Weighted clusters for the mixed-field Ising antiferromagnet on the staggered dimer square lattice, J = (1, 0.5, 0.3), g = 2, h = 0.8

Spins 1/2 with Pauli matrices X, Y, Z sit on the infinite staggered dimer square lattice. Its 2D cell has two sites (A1, A2), and A2(−1,1) is A2 shifted by (−1,1) cells. Each cell's four bonds form three symmetry classes:
class 1, J₁ = 1: A1–A2 (making dimers)
class 2, J₂ = 0.5: A1–A2(−1,1) (making dimers)
class 3, J₃ = 0.3: A1–A2(−1,0), A1–A2(0,1) (making chains)
H = Σ J ZᵢZⱼ − h Σ Xᵢ − g Σ Zᵢ counts each bond once, with g = 2 and h = 0.8. Bound the ground-state energy per site, e.

Bounds are rounded outwards (lower ones down, upper ones up). Gaps and percentages come from the printed numbers.

Let z₁, z₂, z₃ be the means of ⟨ZZ⟩ over each class, x that of ⟨X⟩ over the sites and m that of ⟨Z⟩ over the sites. Then e = 0.5 z₁ + 0.25 z₂ + 0.3 z₃ − 0.8 x − 2m. A site's X term anticommutes with its half of its bonds plus its Z term, of norm 3.05. Their squares add, so e ≥ −√(0.8² + 3.05²) ≥ −3.1532.

Any state bounds e from above. These repeat a unit along the given cell vectors, perhaps with commuting or disjoint gates on top, so that interval arithmetic can evaluate them on the infinite lattice.
optimized unit | repeated by | e ≤
two unentangled spins | (1,0) (0,1) | −1.4783
two spins with 4 commuting gates exp(−iθSᶻSᶻ), one a bond, in local axes | (1,0) (0,1) | −1.5134
one 16-site cluster | (3,−2) (1,2) | −1.5112
one 14-site cluster joined by two 4-site and two 3-site gates | (3,−4) (1,1) | −1.5189

For Anderson's cluster bound, spread one cell's total couplings, 1 for z₁, 0.5 for z₂, 0.6 for z₃, −1.6 for x and −4 for m, over the matching terms in a cluster, to make an operator W. Averaged over its symmetry copies, ⟨W⟩ = 2e in the ground state, so e ≥ λ/2 for its lowest eigenvalue λ. The weights can be tuned, and other terms added with weights that cancel over equivalent places, since neither changes that average. These are five of 36 clusters tried with tuned weights, each the best trade-off of bound and simplicity in its size range, except IV, picked as a weaker contrast:
I, A1 with its four neighbours and one further site: A1, A2(−1,1), A2, A1(−1,1), A2(−1,0), A2(0,1)
II, a class-2 bond with its six neighbours: A1, A2(−1,1), A2, A1(−1,1), A1(−1,0), A1(0,1), A2(−1,0), A2(0,1)
III, a class-2 bond with its six neighbours and two further sites: A1, A2(−1,1), A2, A1(−1,1), A1(1,−1), A2(−2,2), A1(−1,0), A1(0,1), A2(−1,0), A2(0,1)
IV, a class-2 bond with four of its six neighbours and four further sites: A1, A2(−1,1), A1(−1,0), A1(0,1), A2(−1,0), A2(0,1), A1(1,1), A1(−1,−1), A2(−2,0), A2(0,2)
V, A1 with its four neighbours and seven further sites: A1, A2(−1,1), A2, A1(−1,1), A1(1,−1), A2(−1,0), A2(0,1), A1(−1,0), A1(0,1), A1(1,0), A1(0,−1), A2(1,−1)

The table has certified lower bounds on e, with the number of free weights in brackets. The gap is from a row's best bound to the best trial state's energy, relative to that energy's magnitude, 1.5189.
cluster | sites | bonds by class | equal weights | tuned weights | added pair terms | added three-site terms | gap | seconds
I | 6 | 2+1+2 | −2.0516 | −1.5364 (9) | −1.5346 (28) | −1.5346 (56) | 1.0% | 0.7
II | 8 | 4+1+4 | −1.7731 | −1.5308 (5) | −1.5284 (16) | −1.5283 (44) | 0.62% | 1
III | 10 | 4+3+4 | −1.6561 | −1.5289 (8) | −1.5267 (30) | −1.5265 (86) | 0.50% | 34
IV | 10 | 2+3+8 | −1.7254 | −1.5498 (6) | −1.5497 (26) | −1.5497 (114) | 2.0% | 4
V | 12 | 5+4+6 | −1.7285 | −1.5269 (23) | not run | not run | 0.53% | 10
On III, tuned weights close 93% of the gap from −1.6561, added pair terms 1.6% and added three-site terms 0.15%. The 8 sites of II beat the 10 of IV by 0.0214.

Number the sites of II from 1 to 8. Each row's terms share its weight evenly.
for | terms | equal weight | mean in a ground state of that W | tuned weight
z₁ | 1–3, 2–4 | 0.5 | −0.064 | 0.88
z₁ | 5–7, 6–8 | 0.5 | 0.484 | 0.12
z₂ | 1–2 | 0.5 | −0.804 | 0.5
z₃ | 1–7, 1–8, 2–5, 2–6 | 0.6 | −0.153 | 0.6
x | 1, 2 | −0.4 | 0.566 | −1.25
x | 3, 4 | −0.4 | 0.434 | −0.15
x | 5, 6, 7, 8 | −0.8 | 0.622 | −0.2
m | 1, 2 | −1 | 0.013 | −2.55
m | 3, 4 | −1 | 0.884 | −0.75
m | 5, 6, 7, 8 | −2 | 0.734 | −0.7
Equal weights let m be 0.013 on site 1 but 0.884 on the equivalent site 3. Tuning gives these two terms the weights −1.3 and −0.38, and both means become 0.516 in a mixture of the tuned W's lowest states. With these rounded weights, interval Cholesky factorization proves W ≥ −3.0616, so e ≥ −1.5308.

That optimum still tells apart operators that the lattice makes equivalent. Added terms equalize the set below, the best of up to four tried, using one of the eleven further free weights.
added terms | mean beforehand | weight
Y₁Y₆, Y₂Y₈, Y₁Y₅, Y₂Y₇ | −0.018 | 0.07
Y₃Y₈, Y₄Y₆, Y₄Y₅, Y₃Y₇ | −0.118 | −0.07
The ten earlier weights are now 0.91, 0.09, 0.5, 0.6, −1.32, −0.11, −0.17, −2.62, −0.74, −0.64. With this rounding, W ≥ −3.0578, so e ≥ −1.5289, a gain of 0.0019. The table's −1.5284 comes from a separate certificate, with all 16 free weights tuned to seven decimals.

The best lower bound is the table's entry for III with added three-site terms, whose certificate isn't printed. So −1.5265 ≤ e ≤ −1.5189, which is 0.0406 to 0.0482 below the unentangled state's −1.4783. Diagonalizing 16 sites with periods (2,2) (2,−2) gives an uncertified −1.5236.
uncertified mean | optimum of cluster III | best trial state | difference × coefficient in e
z₁ | 0.1040 | 0.1630 | 0.0295
z₂ | 0.1391 | 0.2071 | 0.0170
z₃ | 0.1600 | 0.2423 | 0.0247
x | 0.7623 | 0.7715 | −0.0074
m | 0.5257 | 0.5538 | −0.0562
The last column adds up to 0.0076, which is cluster III's gap.

Retuning cluster III, without added terms, at other values of g gives these bounds, beside some of its uncertified means:
g | e ≥ | m
0.5 | −1.2151 | 0.04
1 | −1.2466 | 0.10
1.5 | −1.3304 | 0.26
2.5 | −1.8384 | 0.70
3 | −2.2219 | 0.82
4 | −3.1071 | 0.93
Used as a trial state at another g, the original ground state has energy e + (−m)(g − 2), which can't be below that row's bound. Since e ≤ −1.5189, g = 2.5 gives m ≤ (−1.8384 + 1.5189)/(−0.5) ≤ 0.639 and g = 1.5 gives m ≥ (−1.3304 + 1.5189)/0.5 ≥ 0.377.